Partition function of an Ising antiferromagnet on a preferential-attachment graph

Spins σ = ±1 on sites a to h have H = −ΣJσσ′ over 12 bonds.
J = −1: ac, ad, ae, af, ag, ah, bc, bg, cd, ce, ch, ef
Bound ln Z at kT = 2.

Bounds are rounded outwards (lower ones down, upper ones up), and the gaps between them come from the printed numbers.

As a trial state, keep only the tree af, ag, ah, bc, bg, cd, ce. Correlations multiply along it, with t = tanh(1/2) = 0.4621, so the other bonds' J⟨σσ⟩ are: ac via gb, t³; ad via gbc, −t⁴; ae via gbc, −t⁴; ch via bga, −t⁴; ef via cbga, t⁵. Gibbs–Bogoliubov adds (t³ − 3t⁴ + t⁵)/T to 8 ln 2 + 7 ln cosh(1/2), so ln Z ≥ 6.377. Retuning the tree's correlations gives 6.379, with cd moving most, to −0.42.

If a random tree contains each bond with probability ρ, then H is the mean of tree models with couplings J/ρ, and convexity bounds ln Z from above. With the two trees
ac, ae, af, bc, bg, cd, ch
ad, ae, ag, ah, bc, ce, ef
equally likely, ln Z ≤ 8 ln 2 + 5 ln cosh(1) + 2 ln cosh(1/2) ≤ 7.955. Over all 176 spanning trees, ρ is the effective resistance: 15/44 on ac; 5/11 on ae; 23/44 on ce; 103/176 on ad, ah, cd, ch; 27/44 on af, ef; 31/44 on ag, bc, bg. That gives 7.898.

Any n sites can hold Σρ ≤ n − 1, and within that limit the best ρ evens out |J|/ρ. Taking the densest part each time, and then contracting it, gives the bonds among a, c, d, e, f, h, with Σ|J| = 9 for five tree bonds; then ag, bc, bg, with Σ|J| = 3 for two tree bonds. So ln Z ≤ 8 ln 2 + 5 ln cosh(9/10) + 2 ln cosh(3/4) ≤ 7.861, whatever the signs.

Splitting Z by the relative signs of some spins merges them into one, which feels the sum of their fields. Each line bounds one branch's ln Z with its own best ρ, after any constant ΣJσσ′/T among the merged spins.
a = c: field −b − 2d − 2e − f − g − 2h; −1/2 + 7 ln 2 + 4 ln cosh(1) + 2 ln cosh(3/4) ≤ 6.604
a = −c: field b − f − g; 1/2 + 7 ln 2 + 2 ln cosh(3/4) + 2 ln cosh(1/2) ≤ 6.109
a = c = e: field −b − 2d − 2f − g − 2h; −3/2 + 6 ln 2 + 3 ln cosh(1) + 2 ln cosh(3/4) ≤ 4.4768
a = c = −e: field −b − 2d − g − 2h; 1/2 + 6 ln 2 + 2 ln cosh(1) + 2 ln cosh(3/4) ≤ 6.0430
a = −c = e: field b − 2f − g; 1/2 + 6 ln 2 + ln cosh(1) + 2 ln cosh(3/4) ≤ 5.6092
a = −c = −e: field b − g; 1/2 + 6 ln 2 + 2 ln cosh(3/4) ≤ 5.1755
a = c = e = b: field −2d − 2f − 2g − 2h; −2 + 5 ln 2 + 4 ln cosh(1) ≤ 3.2009
a = c = e = −b: field −2d − 2f − 2h; −1 + 5 ln 2 + 3 ln cosh(1) ≤ 3.7671
a = c = −e = b: field −2d − 2g − 2h; 5 ln 2 + 3 ln cosh(1) ≤ 4.7671
a = c = −e = −b: field −2d − 2h; 1 + 5 ln 2 + 2 ln cosh(1) ≤ 5.3333
a = −c = e = b: field −2f − 2g; 1 + 5 ln 2 + 2 ln cosh(1) ≤ 5.3333
a = −c = e = −b: field −2f; 5 ln 2 + ln cosh(1) ≤ 3.8996
a = −c = −e = b: field −2g; 1 + 5 ln 2 + ln cosh(1) ≤ 4.8996
a = −c = −e = −b: field 0; 5 ln 2 ≤ 3.4658
The table sums Z over the branches, giving each its own retuned tree for the lower bound. The spins are picked greedily for the upper bound, in an untimed search. Gaps are relative to ln Z − 8 ln 2, which by enumeration is 1.158.
spins merged | ln Z ≥ | ln Z ≤ | gap | time
ac | 6.608 | 7.080 | 41% | 0.05 s
ace | 6.633 | 6.866 | 20% | 0.07 s
aceb | 6.703 | 6.704 | 0.086% | 0.01 s

Of four rings of 3 bonds, all are frustrated; of five rings of 4 bonds, none is frustrated. Enumeration gives the levels −6 (×20), −4 (×22), −2 (×60), 0 (×68), … and ln Z = 6.703. Bethe's choice ρ = 1 gives 6.987, which the bounds already show to be too high. At other temperatures, without branching, ln Z is bounded as follows.
T | tree ≥ | exact | reweighted ≤
8 | 5.59 | 5.63 | 5.71
4 | 5.76 | 5.87 | 6.18
1 | 8.40 | 9.19 | 12.93
1/2 | 14.11 | 15.02 | 24.71